Handy–Bessis bounds for the well 0.5x⁶ − 0.25x⁵ + 2x⁴ − 2x³ + 8x²

A particle on the whole line has H = p² + V, with V = 0.5x⁶ − 0.25x⁵ + 2x⁴ − 2x³ + 8x² and ħ = 2m = 1. Bound the lowest level, E₀.

Bounds, including derived ones, are rounded outwards (lower ones down, upper ones up). Widths come from the printed numbers.

The lowest state has no node, so μₜ = ∫xᵗψ dx are the moments of a positive measure. For a test function h, (H − E)h = R with
  R = −h″ + (0.5x⁶ − 0.25x⁵ + 2x⁴ − 2x³ + 8x² − E)h.
At E = E₀, ∫Rψ dx = 0. Taking h = xᵗ gives
  0.5μₜ₊₆ − 0.25μₜ₊₅ + 2μₜ₊₄ − 2μₜ₊₃ + 8μₜ₊₂ − Eμₜ − t(t − 1)μₜ₋₂ = 0
With μ₀ = 1, in terms of E, μ₁, μ₂, μ₃, μ₄ and μ₅,
  μ₆ = 2E − 16μ₂ + 4μ₃ − 4μ₄ + 0.5μ₅
  μ₇ = E + 2Eμ₁ − 8μ₂ − 14μ₃ + 2μ₄ − 3.75μ₅
  μ₈ = 4 − 7.5E + Eμ₁ + 60μ₂ + 2Eμ₂ − 23μ₃ + μ₄ + 0.125μ₅
  μ₉ = (32 + 4E + 192μ₁ − 120Eμ₁ − 32μ₂ + 16Eμ₂ + 968μ₃ + 32Eμ₃ − 376μ₄ + 17μ₅)/16

Their Hankel matrix must be positive. For instance,
  μ₄μ₆ − μ₅² = 2Eμ₄ − 16μ₂μ₄ + 4μ₃μ₄ − 4μ₄² + 0.5μ₄μ₅ − μ₅² ≥ 0
Where that fails, some h has R > 0, which the integral above forbids at E₀. At E = 1.7,
  h = x⁴ − 3x² + 3.4
  h″ = 12x² − 6
  R = 0.5x¹⁰ − 0.25x⁹ + 0.5x⁸ − 1.25x⁷ + 3.7x⁶ + 5.15x⁵ − 18.9x⁴ − 6.8x³ + 20.3x² + 0.22
R is positive, with minimum 0.22 at x = 0. As h > 0 too, the local energy E + R/h exceeds E, and E₀ > 1.7 (Barta).
At E = 3.8,
  h = x⁶ − 5x⁴ + 0.4x³ + 9.5x² − 0.5x − 5.8
  h″ = 30x⁴ − 60x² + 2.4x + 19
  R = 0.5x¹² − 0.25x¹¹ − 0.5x¹⁰ − 0.55x⁹ + 2.65x⁸ + 8.175x⁷ − 28.375x⁶ − 15.35x⁵ + 54.4x⁴ + 6.08x³ − 22.5x² − 0.5x + 3.04
R is positive, with minimum 0.29 at x ≈ −0.508. Here h changes sign at x ≈ −1.05 and 1.07. Kept only where h < 0, so that hR < 0, the test function is a trial state of energy below E, so E₀ < 3.8.
The table has the best bounds found as more moments are used, each with an exactly checked h. Diagonalization guides the search for E. The interval's width is relative to the first excitation energy, E₁ − E₀ ≈ 6.29.

moments up to | matrix size | E₀ | width | seconds
x⁶ | 4 | ≥ −0.1 | — | 0.02
x⁸ | 5 | ≥ −0.1 | — | 0.02
x¹⁰ | 6 | ≥ 2.0 | — | 0.03
x¹² | 7 | [2.0, 3.6] | 0.25 | 0.03
x¹⁴ | 8 | [2.85, 3.49] | 0.10 | 0.04
x¹⁶ | 9 | [2.88, 3.040] | 0.025 | 0.05
x²⁰ | 11 | [2.9868, 2.9962] | 0.0015 | 0.07
x²⁴ | 13 | [2.99161, 2.99203] | 6.7×10⁻⁵ | 0.1
x²⁸ | 15 | [2.991801, 2.991825] | 3.8×10⁻⁶ | 0.2
x³² | 17 | [2.9918143, 2.9918165] | 3.5×10⁻⁷ | 0.2
x⁴⁰ | 21 | [2.99181524, 2.99181526] | 3.2×10⁻⁹ | 0.4

Any positive factor may multiply both the measure and the test function, which changes the recursion. With moments up to x¹⁴, and factors scaled to the diagonalized state's size:

factor | E₀ | width
exp(−0.6x²) | [2.972, 3.006] | 0.0054
exp(−1.6x²) | [2.9897, 2.9960] | 0.0010
exp(−4x²) | [−31.9, 3.19] | 5.6
exp(−0.7x⁴) | ≤ 3.34 | —
exp(−2x⁴) | ≤ 3.13 | —
exp(−4x⁴) | ≤ 3.39 | —

With the factor exp(−1.6x²),
  R = −h″ + 6.4xh′ + (0.5x⁶ − 0.25x⁵ + 2x⁴ − 2x³ − 2.24x² + 3.2 − E)h
  0.5μₜ₊₆ − 0.25μₜ₊₅ + 2μₜ₊₄ − 2μₜ₊₃ − 2.24μₜ₊₂ + [3.2(2t + 1) − E]μₜ − t(t − 1)μₜ₋₂ = 0
At E = 2.8,
  h = x⁴ + 10x³ + 100x² + 30x + 560
  h′ = 4x³ + 30x² + 200x + 30
  h″ = 12x² + 60x + 200
  R = 0.5x¹⁰ + 4.75x⁹ + 49.5x⁸ + 8x⁷ + 450.26x⁶ − 302.4x⁵ + 862x⁴ − 991.2x³ + 53.6x² + 144x + 24
R is positive, with minimum 6.6 at x ≈ −0.184. Also h > 0, so E₀ > 2.8.
At E = 3.07,
  h = x⁴ − 0.8x³ − 0.7x² − 0.8x − 9
  h′ = 4x³ − 2.4x² − 1.4x − 0.8
  h″ = 12x² − 4.8x − 1.4
  R = 0.5x¹⁰ − 0.65x⁹ + 1.85x⁸ − 3.825x⁷ − 6.34x⁶ + 3.842x⁵ + 10.898x⁴ + 4.328x³ − 0.891x² − 0.424x + 0.23
R is positive, with minimum 0.16 at x ≈ 0.188. Here h changes sign at x ≈ −1.58 and 2.17, so E₀ < 3.07.

moments up to | E₀ with this factor | width | seconds
x⁶ | ≥ 1.1 | — | 0.01
x⁸ | [2.79, 3.7] | 0.14 | 0.02
x¹⁰ | [2.87, 3.05] | 0.029 | 0.03
x¹² | [2.971, 3.002] | 0.0049 | 0.04
x¹⁴ | [2.9897, 2.9960] | 0.0010 | 0.04
x¹⁶ | [2.99138, 2.9926] | 1.9×10⁻⁴ | 0.05
x²⁰ | [2.991788, 2.991835] | 7.5×10⁻⁶ | 0.08
x²⁴ | [2.9918143, 2.9918164] | 3.3×10⁻⁷ | 0.1

Together, these bounds put E₀ in [2.99181524, 2.99181526]. E₀ is concave in the coefficient of x³ in V, with slope ⟨x³⟩. The same method gives E₀ ≥ 2.9733765 at −2.6 and E₀ ≥ 3.0054795 at −1.4. The chords to E₀ ≤ 2.99181526 at −2 put ⟨x³⟩ in [0.0227, 0.0308], and diagonalization gives 0.0267.

Perturbation theory about the oscillator 10.24x², whose lowest state is exp(−1.6x²), multiplies that state by 1 + h₁ + h₂ + …, with
  h₁ = (207000x + 171939x² + 220800x³ − 183600x⁴ + 15360x⁵ − 25600x⁶)/1966080
Its partial sums, of the terms as rounded, compare with the best bounds on E₀ as follows.

order | energy term | sum | (sum − nearer bound)/(E₁ − E₀)
0 and 1 | ≈ 3.02509 | 3.02509 | 0.0053
2 | ≈ −0.03851 | 2.98658 | −8.3×10⁻⁴
3 | ≈ 0.01034 | 2.99692 | 8.1×10⁻⁴
4 | ≈ −0.01016 | 2.98676 | −8.0×10⁻⁴
5 | ≈ 0.01186 | 2.99862 | 0.0011
6 | ≈ −0.01854 | 2.98008 | −0.0019

Let E* be the lowest level for V = 0.5x⁶ − 0.25x⁵ + 2x⁴ − x³ + 8x². With test functions exp(−1.6x²) h,
  R = −h″ + 6.4xh′ + (0.5x⁶ − 0.25x⁵ + 2x⁴ − x³ − 2.24x² + 3.2 − E)h
  0.5μₜ₊₆ − 0.25μₜ₊₅ + 2μₜ₊₄ − μₜ₊₃ − 2.24μₜ₊₂ + [3.2(2t + 1) − E]μₜ − t(t − 1)μₜ₋₂ = 0
  μ₆ = −6.4 + 2E + 4.48μ₂ + 2μ₃ − 4μ₄ + 0.5μ₅
  μ₇ = −3.2 + E − 19.2μ₁ + 2Eμ₁ + 2.24μ₂ + 5.48μ₃ − 3.75μ₅
  μ₈ = 28 − 7.5E − 9.6μ₁ + Eμ₁ − 48.8μ₂ + 2Eμ₂ − 5.26μ₃ + 20.48μ₄ − 1.875μ₅
At E = 2.8,
  h = x² + 0.3x + 8
  h′ = 2x + 0.3
  h″ = 2
  R = 0.5x⁸ − 0.1x⁷ + 5.925x⁶ − 2.4x⁵ + 13.46x⁴ − 8.672x³ − 4.72x² + 2.04x + 1.2
R is positive, with minimum 0.50 at x ≈ −0.333. Also h > 0, so E* > 2.8.
At E = 3.04,
  h = x⁴ − 0.5x³ − 0.8x² − 0.47x − 9
  h′ = 4x³ − 1.5x² − 1.6x − 0.47
  h″ = 12x² − 3x − 1.6
  R = 0.5x¹⁰ − 0.5x⁹ + 1.725x⁸ − 2.035x⁷ − 7.7225x⁶ + 3.23x⁵ + 10.022x⁴ + 0.3728x³ − 2.208x² − 0.0832x + 0.16
R is positive, with minimum 0.012 at x ≈ −0.418. Here h changes sign at x ≈ −1.69 and 2.05, so E* < 3.04.
Moments up to x²⁴ put E* in [3.0120892, 3.0120909], and E* − E₀ in [0.02027394, 0.02027566].